A parabolic quantum dot with Dresselhaus coupling in a magnetic field

An electron in the continuum plane has H = ½π² + 2r² + 0.75(σ_xπ_x − σ_yπ_y), with π = p + 1.5(−y, x) for a field B = 3, Pauli matrices σ and ħ = m = e = 1. Enclose E, the lowest level with J = L_z − σ_z/2 = 1/2.

Bounds, including intermediate ones, are rounded outwards (lower ones down, upper ones up). Relative gaps and percentages come from the printed numbers.

The Fock–Darwin frequencies are Ω = √(4 + 2.25) = 2.5 and Ω ± B/2 = 4 and 1. With n₊ and n₋ circular quanta, L_z = n₊ − n₋ and the energy is 2.5 + 4n₊ + n₋. The coupling raises n₊ while turning ↓ to ↑, with the squared element (0.75·4)²(n₊ + 1)/2.5 = 3.6(n₊ + 1), and raises n₋ while turning ↑ to ↓, with 0.225(n₋ + 1). The sector is a chain with energies aᵢ and bonds bᵢ from i to i + 1:
i | n₊, n₋, spin | aᵢ | bᵢ²
0 | 0, 0, ↓ | 2.5 | 3.6
1 | 1, 0, ↑ | 6.5 | 0.225
2 | 1, 1, ↓ | 7.5 | 7.2
3 | 2, 1, ↑ | 11.5 | 0.45
4 | 2, 2, ↓ | 12.5 | 10.8
5 | 3, 2, ↑ | 16.5 | 0.675
6 | 3, 3, ↓ | 17.5 | 14.4
7 | 4, 3, ↑ | 21.5 | 0.9

Read as a gauge field, the coupling costs 0.5625, and the diamagnetic inequality gives H ≥ 2 − 0.5625 = 1.4375. Completing a square on each mode instead leaves 2.5 − 0.9 for ↓ and 2.5 − 0.225 for ↑, so H ≥ 1.6.

Cutting the chain gives upper bounds. For lower bounds, Cauchy–Schwarz trades each bond b of the tail for shifts −w and −b²/w of its two sites. If the tail then stays above ε, there are at most as many levels below ε as negative pivots dᵢ = aᵢ − ε − bᵢ²/dᵢ₊₁.

Keep 3 sites, with w alternating between 0.75 and 0.045 from b₂ on. Site 3 becomes 11.5 − 0.045 − 7.2/0.75 ≥ 1.85500, and site 4 becomes 12.5 − 0.75 − 0.45/0.045 ≥ 1.75000. Every two sites these rise by 0.20 and 0. At ε = 1.73698:
  d₂ = 5.76302 − 0.75 ≈ 5.013
  d₁ = 4.76302 − 0.225/5.013 ≈ 4.718137
  d₀ = 0.76302 − 3.6/4.718137 ≈ 0.0000070
With no negative pivots, E ≥ 1.73698. The plain cut at ε = 1.73780 has
  d₂ = 5.7622
  d₁ = 4.7622 − 0.225/5.7622 ≈ 4.7231524
  d₀ = 0.7622 − 3.6/4.7231524 ≈ −0.0000028
With one negative pivot, E ≤ 1.73780.

Keep 6 sites, with w alternating between 0.045 and 0.74 from b₅ on. Site 6 becomes 17.5 − 0.74 − 0.675/0.045 ≥ 1.76000000000, and site 7 becomes 21.5 − 0.045 − 14.4/0.74 ≥ 1.99554054054. Every two sites these rise by 0 and 0.14. At ε = 1.73699730478:
  d₅ = 14.76300269522 − 0.045 ≈ 14.7180027
  d₄ = 10.76300269522 − 10.8/14.7180027 ≈ 10.02920748
  d₃ = 9.76300269522 − 0.45/10.02920748 ≈ 9.7181337461
  d₂ = 5.76300269522 − 7.2/9.7181337461 ≈ 5.022119703885
  d₁ = 4.76300269522 − 0.225/5.022119703885 ≈ 4.7182008957277
  d₀ = 0.76300269522 − 3.6/4.7182008957277 ≈ 0.0000000000063
With no negative pivots, E ≥ 1.73699730478. The plain cut at ε = 1.73699730574 has
  d₅ = 14.76300269426
  d₄ = 10.76300269426 − 10.8/14.763 ≈ 10.031444
  d₃ = 9.76300269426 − 0.45/10.031444 ≈ 9.71814375
  d₂ = 5.76300269426 − 7.2/9.71814375 ≈ 5.0221204656
  d₁ = 4.76300269426 − 0.225/5.0221204656 ≈ 4.718200901563
  d₀ = 0.76300269426 − 3.6/4.718200901563 ≈ −0.000000000010
With one negative pivot, E ≤ 1.73699730574.

In exact arithmetic, with gaps relative to the oscillator energy 2.5:
sites | first w | lower | upper | relative gap | seconds
1 | 0.77 | 1.72 | 2.51 | 0.32 | 0.04
2 | 0.045 | 1.7369 | 1.7432 | 0.0025 | 0.05
3 | 0.75 | 1.73698 | 1.73780 | 3.3e-4 | 0.04
4 | 0.045 | 1.7369972 | 1.7370016 | 1.8e-6 | 0.04
5 | 0.74 | 1.73699730 | 1.73699760 | 1.2e-7 | 0.04
6 | 0.045 | 1.73699730478 | 1.73699730574 | 3.8e-10 | 0.04

The eigenstate's weights on sites 0 to 5 are about 0.8597, 0.1390, 0.0012, 9.5e-5, 4.2e-7 and 2.1e-8 (uncertified). They give ⟨σ_z⟩ ≈ −0.722. Second-order perturbation theory from site 0 gives 2.5 − 3.6/4 ≈ 1.600, which is below the best lower bound by 5.5% of 2.5.

The lowest level at six values of J:
J | without the coupling | lower | upper
3/2 | 6.5 | 5.14478 | 5.14479
1/2 | 2.5 | 1.73699 | 1.73700
−1/2 | 2.5 | 2.15799 | 2.15800
−3/2 | 3.5 | 2.97584 | 2.97585
−5/2 | 4.5 | 3.83392 | 3.83393
−7/2 | 5.5 | 4.71334 | 4.71335
Of these, J = 1/2 is the lowest. Any other J has n₊ ≥ 2 or n₋ ≥ 4, so its quanta carry at least 4. Completing squares with a share 0.45 of that energy absorbs the coupling, and leaves at least 2.5 + 0.55·4 + min(−0.9/0.45, −0.225/0.45) ≥ 2.700, so J = 1/2 is the ground state.